The ground-state spin of Ni₄Fe₄ as a pair of butterflies linked at the wing tips

Sites 1, 2, 5, 6 are Ni²⁺ (s = 1); sites 3, 4, 7, 8 are Fe³⁺ (s = 5/2). H = Σ J Sᵢ·Sⱼ over 12 bonds (model values, cm⁻¹):
J = 50 on 3–7, 4–8
J = 30 on 1–3, 1–4, 2–3, 2–4, 5–7, 5–8, 6–7, 6–8
J = 4 on 1–2, 5–6
Without diagonalizing, which total spin from 0 to 14 has the least energy E(S)? M is the total Sᶻ.

Bounds, including those in the coupled state's steps, are rounded outwards (lower ones down, upper ones up). Differences and the percentage come from the printed bounds.

Lieb–Mattis fails on the loop 1–2–3–1, with its 3 antiferromagnetic bonds. A best collinear state turns 3, 4, 5, 6 down and frustrates 1–2, 5–6, for an energy −1233 + 2×8 = −1217 and |M| = 0.

S(A) sums the spins on the sites A, and a ⊗ b → c gives the sizes of two spins and of their sum. In a coupled state Sᵢ acts as gᵢS(A) (projection theorem), with g = 1 at first. Joining A to B adds the energy K times the product S(A)·S(B), where K = Σ J gᵢgⱼ over the bonds between them:
  Align S(1,2,8) to 9/2: g = 2/9 for s = 1 and 5/9 for s = 5/2, inner bonds 4×1 = 4.
  Align S(3,5,6) to 9/2: g = 2/9 for s = 1 and 5/9 for s = 5/2, inner bonds 4×1 = 4.
  S(3,5,6) with S₇, 9/2 ⊗ 5/2 → 2: product (6 − 24.75 − 8.75)/2 = −13.75, K = 50×(5/9) + 2×30×(2/9) = 370/9, energy −10175/18; g scales by (24.75 − 13.75)/6 = 11/6 and −5/6.
  S(3,5,6,7) with S₄, 2 ⊗ 5/2 → 9/2: product (24.75 − 6 − 8.75)/2 = 5, K = 0, energy 0; g scales by (6 + 5)/24.75 = 4/9 and 5/9.
  S(1,2,8) with S(3…7), 9/2 ⊗ 9/2 → 0: product (0 − 24.75 − 24.75)/2 = −24.75, K = 2×30×(2/9)×(110/243) + 2×30×(2/9)×(5/9) + 50×(5/9)×(5/9) + 2×30×(44/243)×(5/9) = 25450/729, energy < −864.04.
So min E ≤ 2×4 − 10175/18 − 864.04 < −1421.3, with S = 0. A matrix-product state certifies E(0) ≤ −1453.2. Any sector with a lower bound above that is out.

Split H − 140M into solvable pieces and their symmetry images, whose minima add up to a lower bound. M′ is a piece's own M:
  10 S₃·S₇ − 10M′ is least at 5/2 ⊗ 5/2 → 0: 10×(−8.75) − 10×0 = −87.5; likewise S₄·S₈
  18 S₃·S(1,2) − 45M′ is least at 5/2 ⊗ 2 → 3/2: 18×(−5.5) − 45×(3/2) = −166.5; likewise S₄·S(1,2), S₇·S(5,6) and S₈·S(5,6)
  10 S₃·S(1,7) − 20M′ is least at 5/2 ⊗ 7/2 → 1: 10×(−11.25) − 20×1 = −132.5 [8 images]
  S(1,2,3)² − 5M′ is least at spin 3/2: 3.75 − 5×(3/2) = −3.75; likewise S(1,2,4)², S(5,6,7)² and S(5,6,8)²
Bonds in several pieces get their full J: 2×2 = 4 on 1–2; 18 + 10 + 2 = 30 on 1–3; 5×10 = 50 on 3–7 (and bonds equivalent by symmetry). The pieces' fields total 2×45 + 2×20 + 2×5 = 140 on 1, 2, 5, 6; 45 + 4×20 + 10 + 5 = 140 on 3, 4, 7, 8. Subtract the squares' s(s+1) terms, 51. The sum is −2×87.5 − 4×166.5 − 8×132.5 − 4×3.75 − 51 = −1967, so at M = S, E(S) ≥ −1967 + 140S. That reaches −1453.2 at S ≈ 3.67, and excludes S ≥ 4.

A moment bound minimizes ⟨H⟩ requiring only ⟨O†O⟩ ≥ 0 for spin polynomials O of a given degree (at degree 3, scalars and vectors on connected sites), and that S² acts as S(S+1) in the moments used. Optimality adds two facts about a sector's lowest state: ⟨[H, Sᵢ·Sⱼ×Sₖ]⟩ = 0, and ⟨[O, [H, O]]⟩ ≥ 0 for O = Σ c Sᵢ·Sⱼ. Certified bounds on E(S) (costs are for S = 0), with a dash where one wasn't run:
S | multiplets | degree 1 (7 moments, <0.1 s) ≥ | degree 2 (67, <0.1 s) ≥ | + optimality (67, 0.1 s) ≥ | + degree 3 (218, 0.3 s) ≥ | trial ≤
0 | 330 | −1863.0 | −1455.6 | −1455.0 | −1453.3 | −1453.2
1 | 933 | −1839.6 | −1431.6 | −1430.9 | −1428.7 | −1428.2
2 | 1383 | −1792.7 | −1382.9 | – | – | –
3 | 1624 | −1722.0 | −1309.2 | – | – | –
The spins not listed are already excluded.

Degree 1 removes none; degree 2 removes S = 1, 2 and 3. E(0) is enclosed to 0.1 cm⁻¹ (0.0069% of 1453.2). So the ground state has S = 0, as the collinear state suggests. The lowest level of another spin lies between −1428.7 + 1453.2 = 24.5 and −1428.2 + 1453.3 = 25.1 cm⁻¹ higher.

Uncertified, symmetrized ⟨Sᵢ·Sⱼ⟩ at S = 0 in the last relaxation (trial state in brackets), for one bond of each symmetry class: 1.00 (1.00) on 1–2, −2.86 (−2.86) on 1–3, −7.75 (−7.75) on 3–7.